Anderson's cluster bound for the Ising model in a tilted field on the infinite triangular lattice

Each site is bonded to its six nearest neighbours. With Pauli matrices, H = Σ J ZᵢZⱼ − Σ h Xᵢ − Σ b Zᵢ. Enclose the ground-state energy per site, e₀, for
  (a) J = −1; h = 4; b = 2
  (b) J = −1; h = 4; b = 1

Bounds are rounded outwards (lower ones down, upper ones up). Percentages come from the rounded numbers as printed.

(a) The lattice contains a triangle, with bonds 1–2, 1–3, 2–3. Let K be the same model on this cluster, with J = −3; h = 4; b = 2. Its couplings total ΣJ = −9, Σh = 12, Σb = 6, which is what H has for 3 sites, counting half of each bond at a site. The lattice's symmetries reach every site and every bond, so all copies of K add up to a multiple of H. Hence e₀ is at least K's lowest level divided by that number of sites.

No off-diagonal element is positive, so by Perron–Frobenius some ground state is nonnegative and has every symmetry. Up to the site permutations (1 2 3) and (1 2), the amplitudes (with their weights) are ψ₁ on ↑↑↑ (1), ψ₂ on ↓↑↑ (3), ψ₃ on ↓↓↑ (3), ψ₄ on ↓↓↓ (1). The weight w counts the configurations that share an amplitude. K is symmetric for the squared norm Σ wψ², and ⟨K⟩ = Σ wψ(Kψ)/Σ wψ². On the amplitudes, K acts as
  (Kψ)₁ = −15ψ₁ − 12ψ₂
  (Kψ)₂ = −4ψ₁ + ψ₂ − 8ψ₃
  (Kψ)₃ = −8ψ₂ + 5ψ₃ − 4ψ₄
  (Kψ)₄ = −12ψ₃ − 3ψ₄
For any positive ψ, the lowest level is a weighted average of the entry-by-entry ratios Kψ/ψ, as the overlap of ψ with that nonnegative ground state shows. So the least ratio is a lower bound (Barta). ψ = (67, 17, 7, 6) gives Kψ = (−1209, −307, −125, −102), so e₀ ≥ (−307/17)/3 = −307/51 ≥ −6.0197.

For an upper bound, give every site the unnormalized amplitudes (4, 1) on ↑, ↓, with ⟨Z⟩ = 15/17 and ⟨X⟩ = 8/17. With 3 bonds per site, e₀ ≤ −3·(15/17)·(15/17) − 4·(8/17) − 2·(15/17) = −1729/289 ≤ −5.9826.

Hence −6.0197 ≤ e₀ ≤ −5.9826, a gap of 0.62% of the trial energy's depth below the spectrum's mean (at 0).

(b) The lattice contains two triangles that share a side, with bonds 1–2, 1–3, 2–3, 2–4, 3–4. Let K be the same model on this cluster, with J = −6; h = 8 on sites 1, 4 and 12 elsewhere; b = 2 on sites 1, 4 and 3 elsewhere. Its couplings total ΣJ = −30, Σh = 40, Σb = 10, which is what H has for 10 sites.

Up to the site permutations (1 4) and (2 3), the amplitudes (with their weights) are ψ₁ on ↑↑↑↑ (1), ψ₂ on ↓↑↑↑ (2), ψ₃ on ↑↓↑↑ (2), ψ₄ on ↓↓↑↑ (4), ψ₅ on ↓↑↑↓ (1), ψ₆ on ↑↓↓↑ (1), ψ₇ on ↓↓↓↑ (2), ψ₈ on ↓↓↑↓ (2), ψ₉ on ↓↓↓↓ (1). Now
  (Kψ)₁ = −40ψ₁ − 16ψ₂ − 24ψ₃
  (Kψ)₂ = −8ψ₁ − 12ψ₂ − 24ψ₄ − 8ψ₅
  (Kψ)₃ = −12ψ₁ + 2ψ₃ − 16ψ₄ − 12ψ₆
  (Kψ)₄ = −12ψ₂ − 8ψ₃ + 6ψ₄ − 12ψ₇ − 8ψ₈
  (Kψ)₅ = −16ψ₂ + 16ψ₅ − 24ψ₈
  (Kψ)₆ = −24ψ₃ + 20ψ₆ − 16ψ₇
  (Kψ)₇ = −24ψ₄ − 8ψ₆ − 8ψ₉
  (Kψ)₈ = −16ψ₄ − 12ψ₅ + 10ψ₈ − 12ψ₉
  (Kψ)₉ = −16ψ₇ − 24ψ₈ − 20ψ₉
ψ = (58, 18, 17, 8, 6, 7, 6, 5, 7) gives Kψ = (−3016, −920, −874, −416, −312, −364, −304, −234, −356), so e₀ ≥ (−52)/10 = −26/5 = −5.2.

For an upper bound, give every site the unnormalized amplitudes (7, 2) on ↑, ↓, with ⟨Z⟩ = 45/53 and ⟨X⟩ = 28/53. With 3 bonds per site, e₀ ≤ −3·(45/53)·(45/53) − 4·(28/53) − 45/53 ≤ −5.1249.

Hence −5.2 ≤ e₀ ≤ −5.1249, a gap of 1.5% of the trial energy's depth below the spectrum's mean (at 0).